Three strictly correlated electrons in a nanocrystal of 14 cubes

In continuous space, the density ρ is constant on unit cubes, listed with their lowest corners: A (1,1,0) 0.1, B (2,0,1) 0.15, C (1,1,1) 0.15, D (2,1,1) 0.2, E (3,1,1) 0.25, F (2,0,2) 0.15, G (3,0,2) 0.15, H (0,1,2) 0.1, J (1,1,2) 0.15, K (2,1,2) 0.25, L (3,1,2) 0.3, M (2,2,2) 0.3, P (3,2,2) 0.55, Q (3,1,3) 0.2. Pairs at distance d repel with w = 1/d. V is the least mean repulsion of any plan, a joint distribution of the 3 positions with density ρ.

Bounds on V are rounded outwards (lower ones down, upper ones up). Gaps come from the printed numbers.

With ∫rρ = (8.35, 4.9, 6.75) and ∫r²ρ = 51.60, the mean d² of a pair is at most (51.60 − 139.3/3) ≈ 5.17, which would need a fixed centre of mass. As w is falling and convex in d², V ≥ 1.319.

A plan on cell centres becomes a continuous one, with the same distances, when all particles slide together across their cells. This one gives V ≤ 1.636:
probability | cells | d² | repulsion, rounded
0.1 | AKP | 5, 9, 2 | 0.447 + 0.333 + 0.707 = 1.487
0.15 | BLM | 3, 5, 2 | 0.577 + 0.447 + 0.707 = 1.731
0.1 | CGP | 6, 6, 4 | 0.408 + 0.408 + 0.500 = 1.316
0.05 | CLM | 5, 3, 2 | 0.447 + 0.577 + 0.707 = 1.731
0.075 | DFP | 2, 3, 5 | 0.707 + 0.577 + 0.447 = 1.731
0.05 | DGP | 3, 3, 4 | 0.577 + 0.577 + 0.500 = 1.654
0.025 | DHL | 5, 2, 9 | 0.447 + 0.707 + 0.333 = 1.487
0.05 | DPQ | 3, 5, 2 | 0.577 + 0.447 + 0.707 = 1.731
0.025 | EJP | 5, 2, 5 | 0.447 + 0.707 + 0.447 = 1.601
0.125 | EJQ | 5, 4, 5 | 0.447 + 0.500 + 0.447 = 1.394
0.075 | EKP | 2, 2, 2 | 0.707 + 0.707 + 0.707 = 2.121
0.025 | EMQ | 3, 4, 3 | 0.577 + 0.500 + 0.577 = 1.654
0.075 | FLM | 2, 4, 2 | 0.707 + 0.500 + 0.707 = 1.914
0.075 | HKP | 4, 10, 2 | 0.500 + 0.316 + 0.707 = 1.523

For a lower bound, take any plan and round each coordinate up or down at random, independently and without bias, to a mesh of spacing h. That adds a variance of h²/6 on average, so if w″ ≤ κ the repulsion rises by at most κh²/6 for each pair and axis, or 3κh²/2 in all. Lowering 1/d to (3c² − d²)/(2c³) for d < c makes κ = 2/c³. Whatever the plan, each cell's weight goes equally to its corners, giving node occupations m. So for any potential u on the nodes, the rounded plan costs at least the mesh bound, Σmu + min(repulsion − Σu), minimized over all their configurations. For h = 1 and c = 2.4, with an optimal u rounded:
y = 1, z = 0, x = 1, 2: m = 0.0125, 0.0125; u = 0.025, 0.128
y = 2, z = 0, x = 1, 2: m = 0.0125, 0.0125; u = 0.04, 0.14
y = 0, z = 1, x = 2, 3: m = 0.01875, 0.01875; u = 0.166, 0.223
y = 1, z = 1, x = 1, 2, 3, 4: m = 0.03125, 0.075, 0.075, 0.03125; u = 0.164, 0.342, 0.395, 0.282
y = 2, z = 1, x = 1, 2, 3, 4: m = 0.03125, 0.05625, 0.05625, 0.03125; u = 0.175, 0.372, 0.426, 0.314
y = 0, z = 2, x = 2, 3, 4: m = 0.0375, 0.05625, 0.01875; u = 0.271, 0.326, 0.227
y = 1, z = 2, x = 0, 1, 2, 3, 4: m = 0.0125, 0.05, 0.13125, 0.18125, 0.0875; u = 0.029, 0.246, 0.468, 0.539, 0.411
y = 2, z = 2, x = 0, 1, 2, 3, 4: m = 0.0125, 0.05, 0.13125, 0.23125, 0.1375; u = 0.051, 0.267, 0.503, 0.58, 0.44
y = 3, z = 2, x = 2, 3, 4: m = 0.0375, 0.10625, 0.06875; u = 0.348, 0.404, 0.293
y = 0, z = 3, x = 2, 3, 4: m = 0.01875, 0.0375, 0.01875; u = 0.213, 0.285, 0.179
y = 1, z = 3, x = 0, 1, 2, 3, 4: m = 0.0125, 0.03125, 0.06875, 0.13125, 0.08125; u = 0, 0.211, 0.414, 0.483, 0.356
y = 2, z = 3, x = 0, 1, 2, 3, 4: m = 0.0125, 0.03125, 0.0875, 0.2, 0.13125; u = 0.019, 0.224, 0.446, 0.516, 0.388
y = 3, z = 3, x = 2, 3, 4: m = 0.0375, 0.10625, 0.06875; u = 0.294, 0.349, 0.254
y = 1, z = 4, x = 3, 4: m = 0.025, 0.025; u = 0.264, 0.179
y = 2, z = 4, x = 3, 4: m = 0.025, 0.025; u = 0.282, 0.203
Rounded down, Σmu is 1.1666 and the minimum is 0.0674, with particles at (2, 1, 1), (3, 2, 3) and (3, 2, 3).

Finer meshes, with upper bounds from sliding plans across cells of side h (the best of which stands for V in gap/V), give
h | nodes | c | mesh bound | 3κh²/2, rounded up | V ≥ | V ≤ | gap/V | time
1 | 50 | 2.4 | 1.234 | 0.218 | 1.016 | 1.636 | 42% | 0.05 s
1/2 | 231 | 2 | 1.367 | 0.094 | 1.273 | 1.482 | 14% | 2 s
None of these lower bounds beats the first one, from the moments.

Averages over the finest plan (uncertified):
one electron in | the others' centre | nearest neighbour
A, around (1.5, 1.5, 0.5) | (3.2, 1.7, 2.6) | 2.4
B, around (2.5, 0.5, 1.5) | (3.1, 2.0, 2.6) | 2.0
C, around (1.5, 1.5, 1.5) | (3.3, 1.8, 2.5) | 2.1
D, around (2.5, 1.5, 1.5) | (3.1, 1.7, 2.8) | 1.8
E, around (3.5, 1.5, 1.5) | (2.4, 1.7, 2.6) | 1.7
F, around (2.5, 0.5, 2.5) | (2.8, 2.1, 2.2) | 1.9
G, around (3.5, 0.5, 2.5) | (2.7, 2.1, 2.2) | 1.9
H, around (0.5, 1.5, 2.5) | (3.2, 1.7, 2.3) | 2.5
J, around (1.5, 1.5, 2.5) | (3.4, 1.7, 2.2) | 2.0
K, around (2.5, 1.5, 2.5) | (3.0, 1.7, 1.9) | 1.6
L, around (3.5, 1.5, 2.5) | (2.4, 1.8, 2.1) | 1.6
M, around (2.5, 2.5, 2.5) | (3.0, 1.1, 2.2) | 1.7
P, around (3.5, 2.5, 2.5) | (2.5, 1.2, 2.1) | 1.8
Q, around (3.5, 1.5, 3.5) | (2.5, 1.7, 1.8) | 1.8